First hole band in a continuum model of twisted bilayer MoSe₂ at 4.5°

Take a moiré period of 4.2 nm and a mass of 0.6 mₑ, rounded so that a wave p = (h, j), in reciprocal vectors 60° apart, costs 189|p|² = 189(h² + hj + j²) meV. Summing over g = (1, 0), (−1, 1), (0, −1), and with illustrative couplings, one valley's holes see −42 Σ cos(g·r + 145°) in layer 1 and −42 Σ cos(g·r − 145°) in layer 2. Tunnelling out of layer 2 multiplies by −18 Σ exp(iq·r), over q = (−1/3, −1/3), (2/3, −1/3), (−1/3, 2/3). Bloch vector k has p = k + G + K in layer 1 and k + G − K in layer 2, with K = (1/3, 1/3). G is any reciprocal vector. With bands E₁(k) ≤ E₂(k) ≤ …, bound the first one's width W and the gap Δ = min E₂ − max E₁, and test whether the band is topological.

Bounds not marked as approximate are rounded outwards (lower ones down, upper ones up), scaled squared distances up and margins down. Percentages and bounds on W and Δ come from the printed numbers.

The potential is at least −114.2 and the tunnelling at most 54 in norm, so H ≥ 189|p|² − 168.2. Using that on the waves beyond a cutoff, in the Schur complement, gives a lower matrix to set against Ritz's. At Γ and ±K, combine each wave with its turns by 120°, which takes (1, 0) to (−1, 1), and by 240°, weighted by 1, ωᵐ and ω²ᵐ, with ω = exp(2πi/3). H conserves this rotation index m, and the waves with |p|² ≤ 1/3 give these small matrices:

k | m | layer: diagonal entry | size of coupling | lowest level ≤ | with more waves
Γ | 0 | 1: 63 − 42 cos 145° ≈ 97.404; 2: 63 − 42 cos 145° ≈ 97.404 | 36 | 61.5 | [57.4, 57.5]
Γ | 1 | 1: 63 − 42 cos 265° ≈ 66.66; 2: 63 − 42 cos 265° ≈ 66.66 | 18 | 48.7 | [43.8, 43.9]
Γ | 2 | 1: 63 − 42 cos 25° ≈ 24.94; 2: 63 − 42 cos 25° ≈ 24.94 | 18 | 7.0 | [2.8, 2.9]
K | 0 | 1: 63 − 42 cos 145° ≈ 97.40; 2: 0 | 18√3 | −9.1 | [−20.8, −20.7]
K | 1 | 1: 63 − 42 cos 25° ≈ 24.94 | – | 25.0 | [13.4, 13.5]
K | 2 | 1: 63 − 42 cos 265° ≈ 66.66 | – | 66.7 | [59.0, 59.1]

Inversion with the layers swapped gives −K the levels of K, with the same m. In the whole zone |k| ≤ 1/√3, and one lower matrix serves for all levels below 28 if the omitted waves lie higher:

waves | omitted waves at least | upper − lower for E₁ and E₂ at the corners
24 | 189(√(13/3) − 1/√3)² − 168.2 ≈ 260 | up to about 1.4
42 | 189(√(19/3) − 1/√3)² − 168.2 ≈ 543 | up to about 0.034
72 | 189(√(31/3) − 1/√3)² − 168.2 ≈ 1146 | up to about 7.8×10⁻⁵

The symmetry k → −k, the rotations and a mirror with complex conjugation leave 1/12 of the zone, a triangle with corners Γ = (0, 0), M = (1/2, 0) and K = (1/3, 1/3). Cut it into cells, and let μ ≤ E₁ be the lower matrix's least eigenvalue. For any point c, μ − 189|k − c|² is concave in k, so its least value at the corners bounds the whole cell. With rounded entries, four triangles give E₁ ≥ −21.3:

corners | μ there | c | 189 × squared distance to c | least difference
Γ, M, (1/6, 1/6) | 2.8, −13.9, −9.8 | (0.34, 0) | 21.9, 4.9, 5.5 | −19.1
(1/6, 1/6), (1/3, 1/12), K | −9.8, −13.2, −20.8 | (0.32, 0.29) | 10.9, 7.6, 0.5 | −21.3
(1/3, 1/12), (5/12, 1/6), K | −13.2, −18.1, −20.8 | (0.33, 0.29) | 8.0, 2.3, 0.4 | −21.2
(1/3, 1/12), M, (5/12, 1/6) | −13.2, −13.9, −18.1 | (5/12, 1/6) | 4.0, 4.0, 0 | −18.1

From above, freeze each cell's lowest state at its centre. Its energy is convex in k, so the corners prove E₁ ≤ 8.4:

corners | frozen state's energy there
Γ, (1/4, 0), (1/12, 1/12) | 8.4, −1.9, 0.0
(1/12, 1/12), (1/4, 0), (1/6, 1/6) | 0.9, −4.0, −7.9
(1/6, 1/6), M, K | −7.7, −8.7, −18.7
(1/4, 0), M, (1/6, 1/6) | −4.2, −10.9, −6.7

E₂ is bounded from below like E₁, after adding to the lower matrix a large multiple of the projector on the centre's lowest state, which has rank one. Conversely, E₁ ≤ −20.7222 at K, E₁ ≥ 2.8117 at Γ and E₂ ≤ 1.1020 at M, so Δ ≤ −1.7097 and W ≥ 23.5339. The slack is the distance to that, as a share of it. Now bisect the worst cell repeatedly, each half keeping its parent's bound if that is better. Here the corner values and distances aren't rounded.

triangles, at most | min E₁ ≥ | max E₁ ≤ | min E₂ ≥ | W ≤ | slack | time
4 | −21.2 | 8.4 | −2.2 | 29.6 | 26% | 0.1 s
16 | −20.7262 | 2.8133 | 1.0477 | 23.5395 | 0.024% | 0.5 s
64 | −20.7262 | 2.8133 | 1.1019 | 23.5395 | 0.024% | 1.3 s

So 23.5339 ≤ W ≤ 23.5395 and −1.7114 ≤ Δ ≤ −1.7097 meV. The bands overlap in energy, so these bounds don't show that band 1 is separate, or decide its Chern number.

As the phase varies from its 145°, these are the lowest state's m and the least margin by which it lies below the next:

phase | Γ | K | −K
10° | 0, by 80 | 0, by 80 | 0, by 80
40° | 0, by 51 | 0, by 78 | 0, by 78
70° | 0, by 9.1 | 0, by 53 | 0, by 53
100° | 2, by 22 | 0, by 35 | 0, by 35
130° | 2, by 22 | 0, by 31 | 0, by 31
160° | 2, by 25 | 0, by 39 | 0, by 39

So bands 1 and 2 touch at Γ between 70 and 100°.